Quantum free energy of a crystal with the Heusler structure at T = 1/4

An infinite crystal has lattice vectors (0, 2, 2), (2, 0, 2) and (2, 2, 0), with A of mass 1 at (0, 0, 0), B of mass 3 at (1, 1, 1), (3, 3, 3) and C of mass 8 at (2, 2, 2). Each pair along a unit vector n has energy ½κ(n·(u − u′))² in its displacements, with κ = 6 at distance √3 and κ = 1 at distance 2. With ħ and Boltzmann's constant 1, bound W, the excess of the quantum over the classical free energy per mode.

Bounds are rounded outwards (lower ones down, upper ones up), and the gaps between them come from the printed numbers.

W is the mean of g = T ln(sinh y/y), y = 2√x, over the eigenvalues x = ω² of D, the matrix of force constants with each row divided by the mass of its site. As a sum of T ln(1 + x/ν²) over Matsubara frequencies ν, g(x) has derivatives of alternating sign. Since (a − b)² ≤ 2a² + 2b² for each spring, x is at most twice the highest ω² of one atom with the rest clamped, so x ≤ 36.

Site A has eight springs of 6 to mass 3 and six springs of 1 to mass 8, so its own block of D has eigenvalues 18, 18, 18 and it adds to tr D² 3×18² + 8×12 + 6×1/8 = 4275/4.
Each of the two sites B has four springs of 6 to mass 8, four springs of 6 to mass 1 and six springs of 1 to mass 3, so its own block of D has eigenvalues 6, 6, 6 and it adds to tr D² 3×6² + 4×3/2 + 4×12 + 6×1/9 = 488/3.
Site C has eight springs of 6 to mass 3 and six springs of 1 to mass 1, so its own block of D has eigenvalues 9/4, 9/4, 9/4 and it adds to tr D² 3×(9/4)² + 8×3/2 + 6×1/8 = 447/16.

For k = 0, 1, …, the moments mₖ = ⟨xᵏ⟩ begin 1, 129/16, 68257/576, 558181/256, then about 43074.2, 869859. The means of (36 − x)xᵏ begin 447/16, 98927/576, 533931/256, then about 35420.0, 680813. These means, and the rules and series below, use the unrounded moments.

A Gauss, Radau or Lobatto rule replaces the spectrum by a few weighted nodes with the same moments up to order K, fixing none, one or both ends of x's range as nodes. The others are the roots of a polynomial that is orthogonal under the weight which vanishes at those ends. The rule integrates a Hermite interpolant of g, whose remainder has one sign, so rules with a node at 0 give lower bounds and the others upper bounds.
K = 1: Lobatto gives (149/192) g(0) + (43/192) g(36), so W ≥ 0.493.
   Gauss gives g(129/16), so W ≤ 0.813.
K = 2: Radau gives 0.4515 g(0) + 0.5485 g(14.70), so W ≥ 0.677.
   Radau gives 0.93585 g(6.1476) + 0.06415 g(36) ≈ 0.6234 + 0.1415, so W ≤ 0.765.
K = 3: Lobatto gives 0.3832 g(0) + 0.5928 g(12.14) + 0.02398 g(36) ≈ 0 + 0.642 + 0.053, so W ≥ 0.695.
   Gauss, from the roots of x² − 22.898x + 66.111, gives 0.71007 g(3.3887) + 0.2899 g(19.51) ≈ 0.2990 + 0.4321, so W ≤ 0.732.
K = 4: Radau, from the roots of x² − 25.1375x + 99.0317, gives 0.15008 g(0) + 0.59559 g(4.8914) + 0.25433 g(20.246) ≈ 0 + 0.3340 + 0.3884, so W ≥ 0.7224.
   Radau, from the roots of x² − 21.9435x + 60.2451, gives 0.6912 g(3.217) + 0.305598 g(18.7264) + 0.0032263 g(36) ≈ 0.27923 + 0.44339 + 0.00712, so W ≤ 0.7298.

Gaps are relative to the last row's midpoint, W ≈ 0.725, and some odd K are skipped.
K | W ≥ | W ≤ | gap/W
5 | 0.7229 | 0.7256 | 0.37%
6 | 0.72438 | 0.72533 | 0.13%
7 | 0.72462 | 0.72513 | 0.070%
8 | 0.72494 | 0.72511 | 0.023%
10 | 0.725010 | 0.725026 | 0.0022%
12 | 0.7250148 | 0.7250192 | 0.00061%
These rules and 12 exact moments took 3 s. The Wigner–Kirkwood series begins with about 1.344 − 2.633 + 12.31 − 72.93 ≈ −61.91, with growing terms. Over a range of T, K = 8 gives:
T | W ≥ | W ≤
1 | 0.303631 | 0.303632
1/2 | 0.505187 | 0.505190
1/4 | 0.72494 | 0.72511
1/8 | 0.9123 | 0.9139
1/16 | 1.0473 | 1.0512

The derivatives of √x alternate too, so the K = 12 rules put the zero-point energy per mode at 1.2716 ≤ ⟨ω⟩/2 ≤ 1.2739.